A sum of squares for the Ising model in a tilted field on a square pyramid

Each site has a spin ½ with Pauli matrices X, Y, Z, and a string is a product of these. Enclose the lowest eigenvalue E₀ of
  (a) H = 2Z₁Z₂ + 2Z₁Z₄ + Z₁Z₅ + 2Z₂Z₃ + Z₂Z₅ + 2Z₃Z₄ + Z₃Z₅ + Z₄Z₅ − X₁ − X₂ − X₃ − X₄ − X₅ − 2Z₁ − 2Z₂ − 2Z₃ − 2Z₄ − Z₅
  (b) H = −Z₁Z₂ − Z₁Z₄ − 4Z₁Z₅ − Z₂Z₃ − 4Z₂Z₅ − Z₃Z₄ − 4Z₃Z₅ − 4Z₄Z₅ − X₁ − X₂ − X₃ − X₄ − 4X₅ − Z₁ − Z₂ − Z₃ − Z₄ − Z₅

Bounds are rounded outwards (lower ones down, upper ones up). Unless stated otherwise, percentages come from the rounded numbers as printed.

(a) Giving each term its own lowest eigenvalue, E₀ ≥ −26. The aim is to write the energy as a constant plus squares A†A, whose means cannot be negative. H is unchanged by the site permutations (1 2 3 4) and (1 3). Average the ground state over the group that these generate, and write ≃ between operators that then have equal means. Then H ≃ 8Z₁Z₂ + 4Z₁Z₅ − 4X₁ − X₅ − 8Z₁ − Z₅. In A†A, two strings with real coefficients leave a cross term only if they commute, and a relative factor i reverses that. Take
  A₁ = 8 + 8Z₂Z₃ + 6Z₃Z₅ − 3X₃ − 4Z₃ − iZ₁Y₂ − 4iZ₃Y₅
    A₁†A₁ = 206 + 128Z₂Z₃ + 96Z₃Z₅ − 48X₃ − 64Z₃ + 96Z₂Z₅ − 64Z₂ − 16Z₁X₂Z₃ − 48Z₅ − 48X₅ + 24Y₃Y₅ + 8Z₁Y₂Z₃Y₅ ≃ 206 + 128Z₁Z₂ + 192Z₁Z₅ − 48X₁ − 128Z₁ − 16Z₁X₂Z₃ − 48Z₅ − 48X₅ + 24Y₁Y₅ + 8Z₁Y₂Z₃Y₅
  A₂ = 10 + 4Z₁Z₂ + 4Z₁Z₄ + 4Z₂Z₃ − 4Z₃Z₄ − 8X₂ − 2Z₁ − 5Z₂ + 4iZ₁Y₂ − 2iY₁Z₄ + iZ₁Y₅ + 2iZ₂Y₅
    A₂†A₂ = 282 + 168Z₁Z₂ + 80Z₁Z₄ + 80Z₂Z₃ − 80Z₃Z₄ − 128X₂ − 80Z₁ − 116Z₂ − 16X₁Z₂Z₄ − 64Z₁X₂Z₄ − 16Z₄ − 40Z₁Z₂Z₄ − 16X₁ − 16Z₁Z₂Z₃ − 40Z₃ + 32Z₁X₂Z₃ + 64X₂Z₃Z₄ + 16Z₁Z₃Z₄ + 40Z₂Z₃Z₄ − 8Z₁X₂ − 24Y₂Y₅ + 8X₁Z₄ − 8Y₁Z₂Z₄Y₅ ≃ 282 + 248Z₁Z₂ − 144X₁ − 252Z₁ + 16Z₁X₂Z₃ − 24Y₁Y₅ − 8Z₁Y₂Z₃Y₅
Let W = A₁†A₁ + A₂†A₂, and compare it with the energy term by term:
operator | coefficient in W | in 48H
Z₁Z₂ | 128 + 248 = 376 | 384
Z₁Z₅ | 192 | 192
X₁ | −48 − 144 = −192 | −192
X₅ | −48 | −48
Z₁ | −128 − 252 = −380 | −384
Z₅ | −48 | −48
Z₁X₂Z₃ | −16 + 16 = 0 | 0
Y₁Y₅ | 24 − 24 = 0 | 0
Z₁Y₂Z₃Y₅ | 8 − 8 = 0 | 0
1 | 206 + 282 = 488 | 0
So 48H ≃ W − 488 + 8Z₁Z₂ − 4Z₁. As ⟨W⟩ ≥ 0 and no string's mean exceeds 1 in size, E₀ ≥ (−488 − 8 − 4)/48 = −125/12 ≥ −10.4167.

For an upper bound, take these blocks side by side (unnormalized, with Z = 1 on ↑):
  |↑↑↑⟩ + |↑↑↓⟩ + 7|↓↑↑⟩ + 3|↓↑↓⟩ + |↓↓↑⟩ on sites 1, 2 and 5, with ⟨X₁⟩ = 20/61, ⟨Z₁⟩ = −57/61, ⟨X₂⟩ = 14/61, ⟨Z₂⟩ = 59/61, ⟨X₅⟩ = 44/61, ⟨Z₅⟩ = 41/61, ⟨Z₁Z₂⟩ = −55/61, ⟨Z₁Z₅⟩ = −41/61, ⟨Z₂Z₅⟩ = 39/61
  |↑↑⟩ + 7|↓↑⟩ + |↓↓⟩ on sites 3 and 4, with ⟨X₃⟩ = ⟨X₄⟩ = 14/51, ⟨Z₃⟩ = −49/51, ⟨Z₄⟩ = 49/51, ⟨Z₃Z₄⟩ = −47/51
A term's mean is the product of its parts' means in the blocks. This gives ⟨H⟩ = 2·(−55/61) + 2·(−57/61)·(49/51) − 41/61 + 2·(59/61)·(−49/51) + 39/61 + 2·(−47/51) + (−49/51)·(41/61) + (49/51)·(41/61) − 20/61 − 14/61 − 14/51 − 14/51 − 44/61 − 2·(−57/61) − 2·(59/61) − 2·(−49/51) − 2·(49/51) − 41/61 ≤ −9.8987.

Hence −10.4167 ≤ E₀ ≤ −9.8987, a gap of 5.2% of the trial energy's depth below the spectrum's mean (at 0). Numerically (uncertified) E₀ ≈ −10.0677, so the lower bound has 67% of the slack. Of the unrounded lower bound's slack in the ground state, in shares rounded to add up, the squares in turn hold 26%, 45%, and the leftover terms 29%.

(b) Term by term, E₀ ≥ −33. Average as before. Then H ≃ −4Z₁Z₂ − 16Z₁Z₅ − 4X₁ − 4X₅ − 4Z₁ − Z₅. Take
  A₁ = Z₁Z₅ − Z₅ + iY₅ − iZ₁Y₅
    A₁†A₁ = 4 − 4Z₁ + 4Z₁X₅ − 4X₅
  A₂ = 4 − 4Z₄Z₅ + iY₅ + iY₄Z₅
    A₂†A₂ = 34 − 32Z₄Z₅ − 8Z₄X₅ − 8X₄ ≃ 34 − 32Z₁Z₅ − 8Z₁X₅ − 8X₁
Let W = 2A₁†A₁ + A₂†A₂:
operator | in W | in 2H
Z₁Z₂ | 0 | −8
Z₁Z₅ | −32 | −32
X₁ | −8 | −8
X₅ | 2·(−4) = −8 | −8
Z₁ | 2·(−4) = −8 | −8
Z₅ | 0 | −2
Z₁X₅ | 2·4 − 8 = 0 | 0
1 | 2·4 + 34 = 42 | 0
So 2H ≃ W − 42 − 8Z₁Z₂ − 2Z₅. Thus E₀ ≥ (−42 − 8 − 2)/2 = −26.

For an upper bound, start from the state with Z₁ = Z₂ = Z₃ = Z₄ = Z₅ = 1. With c = cos θ and s = sin θ, U = exp(iθG/2) has U†PU = cP + i·sPG if P anticommutes with G. Apply U for
  G = Z₃Y₅, c₁ = 40/41, s₁ = −9/41
Only products of the fixed strings have nonzero means in the starting state, so ⟨Z₁Z₂⟩ = ⟨Z₁Z₄⟩ = ⟨Z₂Z₃⟩ = ⟨Z₃Z₄⟩ = ⟨Z₁⟩ = ⟨Z₂⟩ = ⟨Z₃⟩ = ⟨Z₄⟩ = 1, ⟨Z₁Z₅⟩ = ⟨Z₂Z₅⟩ = ⟨Z₃Z₅⟩ = ⟨Z₄Z₅⟩ = ⟨Z₅⟩ = c₁ = 40/41, ⟨X₁⟩ = ⟨X₂⟩ = ⟨X₃⟩ = ⟨X₄⟩ = 0, ⟨X₅⟩ = −s₁ = 9/41. This gives ⟨H⟩ = −1 − 1 − 4·(40/41) − 1 − 4·(40/41) − 1 − 4·(40/41) − 4·(40/41) − 4·(9/41) − 1 − 1 − 1 − 1 − 40/41 = −1044/41 ≤ −25.4634.

Hence −26 ≤ E₀ ≤ −25.4634, a gap of 2.1% of the trial energy's depth below the spectrum's mean (at 0). Numerically E₀ ≈ −25.7556, so the upper bound has 54% of the slack. The squares hold 11%, 43%, and the leftover terms 46%.